Building the Kantorovich potential of four electrons on 10 sites of a square lattice

A finite lattice model has four electrons, at most one per site. The sites are A (1,0), B (2,0), C (3,0), D (1,1), E (2,1), F (3,1), G (0,2), H (1,2), J (2,2), K (1,3):

    A B C
    D E F
  G H J
    K

The softened Coulomb pair energy 500/√(r² + 9) is rounded to w = 158, 151, 139, 134, 121, 118, 115, 107 at squared distances r² = 1, 2, 4, 5, 8, 9, 10, 13. The mean occupations are ρ = A 0.1, B 0.4, C 0.5, D 0.3, E 0.6, F 0.3, G 0.2, H 0.5, J 0.5, K 0.6. A plan is a mixture of configurations (lists of occupied sites) with these means, and V is the least mean repulsion of any plan. No quantum state with these occupations has less.

The pair energies are
    B   C   D   E   F   G   H   J   K
A 158 139 158 151 134 134 139 134 118
B     158 151 158 151 121 134 139 115
C         134 151 158 107 121 134 107
D             158 139 151 158 151 139
E                 158 134 151 158 134
F                     115 134 151 121
G                         158 139 151
H                             158 158
J                                 151

Given any potential u on the sites, call a configuration's repulsion minus its sum of u its net energy. If c is the lowest of the 210 net energies, averaging gives V ≥ c + Σ u_i ρ_i. Start from u = 0. The lowest configuration is ACGK, so V ≥ c = 139 + 134 + 118 + 107 + 107 + 151 = 756.

If every lowest configuration has at most k electrons in a set S, but ρ(S) > k, raising u on S by δ gains δ(ρ(S) − k), until a fuller configuration ties. Each step scans many sets for an S with a large gain. It lists the configurations that are lowest, then one that ties with them soonest and its present net energy. A site written twice counts double, and is raised by 2δ.
1. S = DEHJ has ρ = 1.9 but gets none from ACGK. ACHK has 1 there, at 782, so δ = 26. Now u = (0, 0, 0, 26, 26, 0, 0, 26, 26, 0), c = 756, V ≥ 805.4.
2. S = BDEFHJ has ρ = 2.6 but gets at most 1 from ACGK, ACHK. CDGJ has 2 there, at 816 − 26 − 26 = 764, so δ = 8. Now u = (0, 8, 0, 34, 34, 8, 0, 34, 34, 0), c = 748, V ≥ 818.2.
3. S = BEFJ has ρ = 1.8 but gets at most 1 from ACHK, CDGJ, CDJK. CEGJ has 2 there, at 823 − 34 − 34 = 755, so δ = 7. Now u = (0, 15, 0, 34, 41, 15, 0, 34, 41, 0), c = 741, V ≥ 823.8.
4. S = ABDEFH has ρ = 2.2 but gets 1 from CDGJ, CDJK, CEGJ. BCHK has 2 there, at 793 − 15 − 34 = 744, so δ = 3. Now u = (3, 18, 0, 37, 44, 18, 0, 37, 41, 0), c = 738, V ≥ 827.4.
5. S = ABDE has ρ = 1.4 but gets at most 1 from BCHK, BFGK, CDGJ, CDJK, CEGJ, CFGH. CDEK has 2 there, at 823 − 37 − 44 = 742, so δ = 4. Now u = (7, 22, 0, 41, 48, 18, 0, 37, 41, 0), c = 734, V ≥ 829.
6. S = ABDEHJ has ρ = 2.4 but gets at most 2 from BCHK, BFGK, CDEK, CDGJ, CDJK, CEGJ. CDHJ has 3 there, at 856 − 41 − 37 − 41 = 737, so δ = 3. Now u = (10, 25, 0, 44, 51, 18, 0, 40, 44, 0), c = 728, V ≥ 830.2.
7. S = AEFH has ρ = 1.5 but gets at most 1 from BCHK, CDEK, CDGJ, CDHJ, CDJK, CEGJ. BFGH has 2 there, at 813 − 25 − 18 − 40 = 730, so δ = 2. Now u = (12, 25, 0, 44, 53, 20, 0, 42, 44, 0), c = 726, V ≥ 831.2.
8. S = ADEFGHJK has ρ = 3.1 but gets at most 3 from BCHK, BFGH, BFHK, CDEK, CDHJ, CEGJ. AFHK has 4 there, at 804 − 12 − 20 − 42 = 730, so δ = 4. Now u = (16, 25, 0, 48, 57, 24, 4, 46, 48, 4), c = 714, V ≥ 831.6.
9. S = EHJK has ρ = 2.2 but gets at most 2 from AFHK, BFGH, BFHK, CDEK, CDHJ, CEGJ. CEHK has 3 there, at 822 − 57 − 46 − 4 = 715, so δ = 1. Now u = (16, 25, 0, 48, 58, 24, 4, 47, 49, 5), c = 712, V ≥ 831.8.
10. S = ABEJK has ρ = 2.2 but gets at most 2 from AFHK, BFHK, CDEK, CDHJ, CEGJ, CEHK. ACJK has 3 there, at 783 − 16 − 49 − 5 = 713, so δ = 1. Now u = (17, 26, 0, 48, 59, 24, 4, 47, 50, 6), c = 710, V ≥ 832.
11. S = DEFHJ has ρ = 2.2 but gets at most 2 from ACJK, AEFK, AFHK, BEGJ, BFHK, CDEK, CEGJ, CEHK. CDHJ has 3 there, at 856 − 48 − 47 − 50 = 711, so δ = 1. Now u = (17, 26, 0, 49, 60, 25, 4, 48, 51, 6), c = 708, V ≥ 832.2.
12. S = JK has ρ = 1.1 but gets 1 from AEFK, AFHK, BEGJ, BFHK, CDEK, CDHJ, CEGJ, CEHK. ACJK has 2 there, at 783 − 17 − 51 − 6 = 709, so δ = 1. Now u = (17, 26, 0, 49, 60, 25, 4, 48, 52, 7), c = 707, V ≥ 832.3.
13. S = ABBCCDEEFFHJJK has ρ = 6.1 but gets at most 6 from ACJK, AEFK, AFHK, BEGJ, BFHK, CDEK, CDHJ, CEGJ, CEHK. BEJK has 7 there, at 855 − 26 − 60 − 52 − 7 = 710, so δ = 3. Now u = (20, 32, 6, 52, 66, 31, 4, 51, 58, 10), c = 689, V ≥ 832.6.

The lowest configurations can now be mixed into ρ, and such a plan attains the bound:
probability | configuration | repulsion | sum of u
0.2 | BFHK | 151 + 134 + 115 + 134 + 121 + 158 = 813 | 124
0.2 | CDHJ | 134 + 121 + 134 + 158 + 151 + 158 = 856 | 167
0.1 | AEFK | 151 + 134 + 118 + 158 + 134 + 121 = 816 | 127
0.1 | BEGJ | 158 + 121 + 139 + 134 + 158 + 139 = 849 | 160
0.1 | BEJK | 158 + 139 + 115 + 158 + 134 + 151 = 855 | 166
0.1 | CDEK | 134 + 151 + 107 + 158 + 139 + 134 = 823 | 134
0.1 | CEGJ | 151 + 107 + 134 + 134 + 158 + 139 = 823 | 134
0.1 | CEHK | 151 + 121 + 107 + 151 + 134 + 158 = 822 | 133
Hence V = 0.2·813 + 0.2·856 + 0.1·816 + 0.1·849 + 0.1·855 + 0.1·823 + 0.1·823 + 0.1·822 = 832.6, which is 173.48 below the mean field, Σ_{i<j} w_ij ρ_i ρ_j = 1006.08. Relative to that 173.48, the gap was 44% initially, 5.1% after step 3, 0.81% after step 7, 0.35% after step 10 and 0.17% after step 12.